10 repelling beads joined by 15 springs

Classical beads a to j move in three dimensions. Each of the springs ab, af, ah, aj, bc, cd, ci, cj, de, ef, eg, ej, gh, gi, hi has the energy r²/2, and each of the 45 pairs of beads adds 1/r, r being their distance. Springs can cross. Enclose the lowest energy E₀.

Bounds are rounded outwards (lower ones down, upper ones up), the best c down, and energies in other dimensions up. Unless stated otherwise, gaps come from the printed bounds.

For any w > 0, 1/r ≥ m(w) − wr²/2 with m = (3/2)w^(1/3), and equality at w = 1/r³. Giving each pair a weight w leaves Σ m(w) plus a quadratic form in the positions, with the matrix Ω = L − L(w), where L is the springs' graph Laplacian and L(w) that of the weights. So Ω ⪰ 0 proves E₀ ≥ Σ m(w).

Equal weights. The degrees are 4, 2, 4, 2, 4, 2, 3, 3, 3, 3, and det(λ − L) = λ(λ³ − 10λ² + 27λ − 20)(λ³ − 10λ² + 30λ − 26)². Its lowest nonzero root, 1.2384, must cover the eigenvalue 10w of L(w), so w = 0.1238 (rounded down) and E₀ ≥ 33.64.

Paths. There are 15, 24, 6 pairs at graph distances D = 1, 2, 3. Try w = c/D³. By Cauchy–Schwarz a pair's r² is at most D times the sum of r² along a shortest path, so it loads each spring there by c/D², shared equally among such paths. The loads, divided by c, are
ah ci eg: 1 + 5/4 + 1/9 = 2.3611
ab af bc cd de ef: 1 + 3/4 + (3/2)/9 = 1.9167
aj cj ej: 1 + 3/4 + 1/9 = 1.8611
gh gi hi: 1 + 2/4 + 1/9 = 1.6111
Loads up to 1 keep Ω ⪰ 0, so c ≈ 0.4235. The unrounded c gives m ≈ 1.1265, 0.5632, 0.3755 and E₀ ≥ 32.66. Testing Ω directly allows c = 0.5693, for 36.05.

Free weights. E is convex in the Gram matrix of the beads, so its minimum in 9 dimensions is easy to find, and its unrounded distances give the best w, here rounded down.
pairs | D | r | w | m | r in 3D
ab af bc cd de ef | 1 | 1.346 | 0.41 | 1.1143 | 1.35
ah ci eg | 1 | 1.463 | 0.319 | 1.0249 | 1.46
aj cj ej | 1 | 1.229 | 0.538 | 1.2200 | 1.22
gh gi hi | 1 | 1.147 | 0.662 | 1.3073 | 1.15
ac ae ce | 2 | 1.754 | 0.185 | 0.8547 | 1.77
ag ai cg ch eh ei | 2 | 2.038 | 0.118 | 0.7357 | 2.04
bd bf df | 2 | 2.530 | 0.0617 | 0.5927 | 2.58
bh bi dg di fg fh | 2 | 2.163 | 0.0987 | 0.6932 | 2.14
bj dj fj | 2 | 1.578 | 0.254 | 0.9500 | 1.54
gj hj ij | 2 | 2.144 | 0.101 | 0.6986 | 2.19
ad be cf | 3 | 2.500 | 0.064 | 0.6000 | 2.53
bg dh fi | 3 | 2.754 | 0.0478 | 0.5444 | 2.75
Ω has the diagonal 1.653, 0.493, 1.653, 0.493, 1.653, 0.493, 0.775, 0.775, 0.775, 0.321, and exact elimination finds only the positive pivots 1.65, 0.283, 0.662, 0.172, 0.546, 0.003, 0.01, 0.008, 0.002. So E₀ ≥ 38.637. Weights of 14 digits (<0.01 s) give 38.6527, and with the best of 150 descents in 3D,
38.6527 ≤ E₀ ≤ 38.6577.

Relative to the upper bound, the gap is 13% with equal weights, 16% with paths, 6.7% with the best c and 0.013% with free weights. The relaxed optimum spans 4 dimensions (numerically), with Σx² = 5.98, 5.40, 5.40, 0.219 along its principal axes. The trial has Σx² = 5.99, 5.55, 5.55. Of the gap, from unrounded values, 5.7% is the quadratic form Ω, and the tangents lose 94.3%, led by the rows of bj (36.5%), gj (21.5%) and bd (14.8%). The best energies found in 1D (52.1177) and in 2D (41.0105) obey the same bound.